Temple and Schur bounds for Fe₄ as a sulfide-bridged chain

Sites 1, 4 are Fe²⁺ (s = 2); sites 2, 3 are Fe³⁺ (s = 5/2). H = Σ J Sᵢ·Sⱼ over 3 bonds (model values, cm⁻¹):
J = 250 on 1–2, 2–3
J = 220 on 3–4
Bound E(S), the lowest energy of total spin S, and find the ground state's spin.

Bounds are rounded outwards (lower ones down, upper ones up), and the squared elements w and the terms of Schur's sum are rounded up. Errors and differences come from the printed numbers.

With S(…) summing spins, H is H₀ = 250 S(1,3)·S₂ plus V = 220 S₃·S₄. If S(1,3) and S(1,2,3) have spins a and b, H₀ has Kambe's levels ε = −125 a(a+1) + 125 b(b+1) − 1093.75. Also 220 S₃·S₄ ≥ −220×2×(5/2 + 1) = −1540.

By Weyl, a sector's nth level is at least its nth ε − 1540; ρ is this bound for n = 2. Its first Kambe state has ⟨H⟩ = η ≥ E, where each bond of V adds J × projection factors × the dot product of the groups it joins. V's squared elements w to other states follow from 6j symbols, and only nonzero ones are listed. Temple gives E ≥ η − Σw/(ρ − η) if η < ρ. The Schur complement gives E ≥ L if L < ρ and Σ w/(ε − 1540 − L) ≤ η − L.

S = 0, 5 multiplets: (a, b) = (9/2, 2) at ε = −3437.5, (7/2, 2) at −2312.5, (5/2, 2) at −1437.5, (3/2, 2) at −812.5, …
  η = −3437.5 + 220×(55/54)×(−6) = −86075/18, between −4781.95 and −4781.94, and ρ = −3852.5.
  To (7/2, 2) at −2312.5: w = 220²×125/81 < 74692
  Temple: E ≥ −4781.95 − 74692/929.44 ≥ −4862.4.
  Schur: L = −4856.4 works, as 74692/1003.9 ≤ 74.41 ≤ 74.45.

S = 1, 13 multiplets: (a, b) = (9/2, 2) at ε = −3437.5, (7/2, 1) at −2812.5, (9/2, 3) at −2687.5, (7/2, 2) at −2312.5, …
  η = −3437.5 + 220×(55/54)×(−5), between −4557.88 and −4557.87, and ρ = −4352.5.
  To (7/2, 1) at −2812.5: w = 220²×5/4 = 60500
  To (9/2, 3) at −2687.5: w = 220²×1375/1458 < 45645
  To (7/2, 2) at −2312.5: w = 220²×3125/2916 < 51869
  To (7/2, 3) at −1562.5: w = 220²×10/729 < 664
  Temple: E ≥ −4557.88 − 158678/205.37 ≥ −5330.6, worse than Weyl's −4977.5.
  Schur: L = −4818.9 works, as 60500/466.4 + 45645/591.4 + 51869/966.4 + 664/1716.4 ≤ 129.72 + 77.19 + 53.68 + 0.39 = 260.98 ≤ 261.02.

S = 2, 18 multiplets: (a, b) = (9/2, 2) at ε = −3437.5, (7/2, 1) at −2812.5, (9/2, 3) at −2687.5, (7/2, 2) at −2312.5, …
  η = −3437.5 + 220×(55/54)×(−3) = −73975/18, between −4109.73 and −4109.72, and ρ = −4352.5.
  To (7/2, 1) at −2812.5: w = 220²×35/12 < 141167
  To (9/2, 3) at −2687.5: w = 220²×1375/567 < 117373
  To (7/2, 2) at −2312.5: w = 220²×125/324 < 18673
  To (7/2, 3) at −1562.5: w = 220²×20/567 < 1708
  Temple fails, as η ≥ ρ.
  Schur: L = −4733.9 works, as 141167/381.4 + 117373/506.4 + 18673/881.4 + 1708/1631.4 ≤ 370.13 + 231.78 + 21.19 + 1.05 = 624.15 ≤ 624.17.

S = 3, 20 multiplets: (a, b) = (9/2, 2) at ε = −3437.5, (7/2, 1) at −2812.5, (9/2, 3) at −2687.5, (7/2, 2) at −2312.5, …
  η = −3437.5 + 0 = −3437.5, and ρ = −4352.5.
  To (7/2, 1) at −2812.5: w = 220²×10/3 < 161334
  To (9/2, 3) at −2687.5: w = 220²×1375/378 < 176059
  To (7/2, 3) at −1562.5: w = 220²×10/189 < 2561
  Temple fails, as η ≥ ρ.
  Schur: L = −4592.8 works, as 161334/240.3 + 176059/365.3 + 2561/1490.3 ≤ 671.39 + 481.96 + 1.72 = 1155.07 ≤ 1155.3.

Diagonalization certifies −4828.855 ≤ E(0) ≤ −4828.854. Errors from that upper end, relative to η − E ≈ −4781.94 + 4828.854 = 46.914, with Schur and Ritz keeping the lowest Kambe states exactly:
  Weyl: ≥ −4977.5 (317%)
  Temple: ≥ −4862.4 (72%)
  1 state: ≥ −4856.4 (59%), ≤ −4781.94 (100%)
  2 states: ≥ −4830.2 (2.9%), ≤ −4826.5 (5.0%)
  3 states: ≥ −4828.906 (0.11%), ≤ −4828.765 (0.19%)
  4 states: ≥ −4828.857 (<0.01%), ≤ −4828.851 (<0.01%)
Second-order perturbation theory, −4781.94 − 74692/1125 ≈ −4848.3, is too low by 41% of η − E.

For other spins Weyl gives E(4) ≥ −4977.5 from (9/2, 2), E(5) ≥ −4227.5 from (9/2, 3), E(6) ≥ −3227.5 from (9/2, 4), and no less for the rest. Schur improves that to E(4) ≥ −4322.9. So S = 0 is lowest, by between −4818.9 + 4828.854 = 9.954 and −4557.87 + 4828.855 = 270.985 cm⁻¹.